Weighted cluster bounds for the t–J model on the square-octagon lattice at n = 1/2

Spin-½ electrons move on an infinite two-dimensional lattice with sites A, B, C and D in each cell, and the operators c are projected so that no site is doubly occupied. Each cell's bonds, with the far end's cell offset in brackets, are of two types:
  α (in squares): A–B, A–D, B–C, C–D
  β (between squares): A–C(1,0), B–D(0,1)
Each site has three bonds.

  H = Σ_bonds [−t T_ij + J(S_i·S_j − (1/4) n_i n_j)],

with T_ij = Σ_σ (c†_iσ c_jσ + h.c.), n_i = n_i↑ + n_i↓ and S_i the spin at i. Here t = 1 and J = 0.3. There are n = 1/2 electrons per site, or 2 per cell, and e is the ground-state energy per site. How well do clusters of 2 to 10 sites bound e from below?

Bounds are rounded outwards (lower ones down, upper ones up), and a tiny safety margin can shift even round values. Unless stated otherwise, gaps and percentages come from the printed numbers.

Single bonds. First write H as a sum of two-site operators h.
  α, 4 per cell: h = −T_12 + 0.3 S_1·S_2 − 0.075 n_1 n_2. With N = 0 to 2 electrons the lowest levels are 0, −1 and −0.3.
  β, 2 per cell: the same h as α.
The minima add, so e ≥ [4 × (−1) + 2 × (−1)]/4 = −1.5000.

Upper bounds come from trial states. Uncorrelated sites, filled at random, have energy −9/320. A Fermi sea with one fixed spin direction on each site (a net spin of 0.25 per site) gives e ≤ −0.7362. Separate strips holding 11/12 of the bonds, in matrix-product states of bond dimension 120, give e ≤ −0.8285. A gap is the distance from a lower bound to −0.8285, relative to the energy −9/320 + 0.8285 ≈ 0.8004 gained over the uncorrelated sites.

Anderson's clusters. Averaging a ground state over the lattice's symmetries keeps its energy and gives equivalent terms equal means. All sites are equivalent. So if a cluster operator h has the same total coefficient, for each type of term, as one cell of H − μ Σ n_i, then 4e − 2μ = ⟨h⟩, which is at least the lowest level λ of h over all sectors of particle number and Sᶻ. Each bound has its own best μ, and a cluster's means refer to a mixture of the lowest states of h with the right density. The table gives the lower bound on e when each total is shared equally, and when the shares are optimized. Sites are named by position, so B10 is site B of cell (1,0).
row | sites | shape | bonds | largest sector | equal weights | optimized | gap | seconds
(a) | A00 B00 D01 | path | 1α 1β | 6 | −1.1659 | −1.1644 | 42% | <0.1
(b) | A00 B00 C00 D01 | star | 2α 1β | 12 | −1.0779 | −1.0751 | 31% | <0.1
(c) | A00 B00 C00 D00 D01 | 4-ring, one dangling site | 4α 1β | 30 | −1.0248 | −0.9912 | 20% | 0.1
(d) | A00 B00 C00 D00 D01 C10 | 4-ring, two dangling sites | 4α 2β | 90 | −0.9851 | −0.9365 | 13% | 0.2
(e) | A00 B00 C00 D00 A01 C01 D01 | 4-ring, three dangling sites | 6α 1β | 210 | −0.9863 | −0.9544 | 16% | 0.3
(f) | A01 B10 A11 B11 C11 D11 D12 | 4-ring, three dangling sites | 4α 3β | 210 | −0.9298 | −0.9197 | 11% | 0.3
(g) | A00 B00 C00 D00 A01 B01 C01 D01 | two 4-rings | 8α 1β | 560 | −1.0182 | −0.9543 | 16% | 0.4
(h) | A01 B10 A11 B11 C11 D11 D12 C21 | 4-ring, four dangling sites | 4α 4β | 560 | −0.9145 | −0.9141 | 11% | 0.3
(i) | A00 B00 C00 D00 A01 B01 C01 D01 C10 | two 4-rings, one dangling site | 8α 2β | 1680 | −0.9880 | −0.9242 | 12% | 3
(j) | A01 B01 D01 B10 A11 B11 C11 D11 D12 | 4-ring, five dangling sites | 6α 3β | 1680 | −0.9480 | −0.9131 | 11% | 2
(k) | A00 B00 C00 D00 A01 D01 B10 C10 C11 D11 | 4-ring, 8-ring | 7α 4β | 4200 | −0.9879 | −0.9280 | 12% | 7
(l) | A01 B01 D01 B10 A11 B11 C11 D11 D12 C21 | 4-ring, six dangling sites | 6α 4β | 4200 | −0.9394 | −0.9009 | 9.0% | 5
With equal weights (e), (g), (i), (j), (k) and (l) each lose to some smaller cluster. Optimized, (h) with 8 sites beats every equal-weight row. At equal size, optimized (h) beats (g), (j) beats (i) and (l) beats (k) despite having fewer bonds.

Number the sites as listed, from 1. Row (a) has bonds α 12, β 23. Its optimized weights, at μ = −0.45, round to
  h = −4 T_12 − 2 T_23 + 1.2 S_1·S_2 + 0.6 S_2·S_3 − 0.3 n_1 n_2 − 0.15 n_2 n_3 + 0.6 n_1 + 0.9 n_2 + 0.3 n_3.
With 0, 1, 2, … electrons the lowest levels are about 0.00, −3.758, −3.758, 0.38. The proved minimum gives e ≥ [−3.7576 − 0.45 × 2]/4 = −1.1644.

Row (c) has bonds α 12 14 23 34, β 25. Its optimized weights, at μ = −0.05, round to
  h = −3.08(T_12 + T_23)/2 − 0.92(T_14 + T_34)/2 − 2 T_25 + 0.32(S_1·S_2 + S_2·S_3)/2 + 0.88(S_1·S_4 + S_3·S_4)/2 + 0.6 S_2·S_5 − 0.08(n_1 n_2 + n_2 n_3)/2 − 0.22(n_1 n_4 + n_3 n_4)/2 − 0.15 n_2 n_5 − 0.14(n_1 + n_3)/2 + 0.12 n_2 + 0.06 n_4 + 0.16 n_5.
The levels are about 0.00, −2.92, −3.863, −3.866, −3.61, −1.16. The proved minimum gives e ≥ [−3.8662 − 0.05 × 2]/4 ≥ −0.9916. A separate certificate, not shown, has less rounded coefficients, and its own minimum over all particle numbers gives −0.9912.

Row (d) has bonds α 12 14 23 34, β 16 25. Its optimized weights, at μ = −0.14, round to
  h = −1.8 T_12 − 1.82(T_14 + T_23)/2 − 0.38 T_34 − 2(T_16 + T_25)/2 + 1.08 S_1·S_2 + 0.09(S_1·S_4 + S_2·S_3)/2 + 0.03 S_3·S_4 + 0.6(S_1·S_6 + S_2·S_5)/2 + 0.06 n_1 n_2 + 0.08(n_1 n_4 + n_2 n_3)/2 − 0.44 n_3 n_4 − 0.15(n_1 n_6 + n_2 n_5)/2 + 0.32(n_1 + n_2)/2 − 0.03(n_3 + n_4)/2 + 0.27(n_5 + n_6)/2.
The levels are about 0.00, −2.44, −3.467, −3.466, −3.466, −2.79, −0.80. The proved minimum gives e ≥ [−3.4668 − 0.14 × 2]/4 = −0.9367. A separate certificate with less rounded coefficients gives −0.9365.

Row (j) has bonds α 12 13 56 58 67 78, β 17 48 69. In its certificate, at μ = −0.23, h is the sum over rows of the coefficient times the average of the operators.
operators | equal share | mean at equal shares (uncertified) | optimized coefficient, rounded
T_ij on α bonds, total −4:
  T_12, T_13 | 1/3 | 0.66 | −0.66
  T_56, T_58 | 1/3 | 0.57 | −0.96
  T_67, T_78 | 1/3 | 0.51 | −2.38
T_ij on β bonds, total −2:
  T_17 | 1/3 | 0.46 | −1.15
  T_48, T_69 | 2/3 | 0.71 | −0.85
S_i·S_j on α bonds, total 1.2:
  S_1·S_2, S_1·S_3 | 1/3 | −0.10 | 0.05
  S_5·S_6, S_5·S_8 | 1/3 | −0.09 | −0.15
  S_6·S_7, S_7·S_8 | 1/3 | −0.07 | 1.3
n_i n_j on α bonds, total −0.3:
  n_1 n_2, n_1 n_3 | 1/3 | 0.15 | −0.1
  n_5 n_6, n_5 n_8 | 1/3 | 0.18 | 0.02
  n_6 n_7, n_7 n_8 | 1/3 | 0.21 | −0.22
S_i·S_j on β bonds, total 0.6:
  S_1·S_7 | 1/3 | −0.05 | 0.27
  S_4·S_8, S_6·S_9 | 2/3 | −0.05 | 0.33
n_i n_j on β bonds, total −0.15:
  n_1 n_7 | 1/3 | 0.22 | −0.15
  n_4 n_8, n_6 n_9 | 2/3 | 0.15 | 0
n_i, total 0.92:
  n_1 | 1/9 | 0.53 | 0.16
  n_2, n_3 | 2/9 | 0.46 | 0.09
  n_4, n_9 | 2/9 | 0.52 | 0.18
  n_5 | 1/9 | 0.49 | −0.19
  n_6, n_8 | 2/9 | 0.52 | 0.22
  n_7 | 1/9 | 0.50 | 0.46
The levels are about 0.00, −1.91, −2.89, −3.179, −3.192, −3.193, −3.05, −2.69, −2.02, −0.39. The proved minimum gives e ≥ [−3.1933 − 0.23 × 2]/4 ≥ −0.9134. A separate certificate with less rounded coefficients gives −0.9131. Equal weights let ⟨T_48⟩ exceed ⟨T_17⟩ by 0.25, and the optimum brings both to about 0.56.

Reweighting (j) gains 0.0349, or 29% of its gap at equal weights. By the unrounded bounds of separate runs, reweighting only T_ij gives 81% of that gain, only n_i n_j gives 10%, only n_i gives 4% and only S_i·S_j gives 3%. Reweighting all but T_ij gives 63%, all but n_i n_j gives over 99%, all but n_i gives 97% and all but S_i·S_j gives 89%.

The gap 0.0846 of (j) splits among the terms of H by the difference of their uncertified means:
term | coefficient per site | mean in the bound | in the best trial state | part of the gap
T_ij on α bonds | −1 | 0.580 | 0.636 | −0.056
T_ij on β bonds | −0.5 | 0.565 | 0.288 | 0.139
S_i·S_j on α bonds | 0.3 | −0.081 | −0.088 | −0.002
n_i n_j on α bonds | −0.075 | 0.180 | 0.159 | 0.002
S_i·S_j on β bonds | 0.15 | −0.038 | −0.011 | 0.004
n_i n_j on β bonds | −0.0375 | 0.180 | 0.226 | −0.002

Result: −0.9009 ≤ e ≤ −0.8285, a gap of 9.0%. The lower bound comes from row (l), by a separate certificate that is not shown. The best mean-field energy found, −0.7362, is too high by 0.0923 to 0.1647.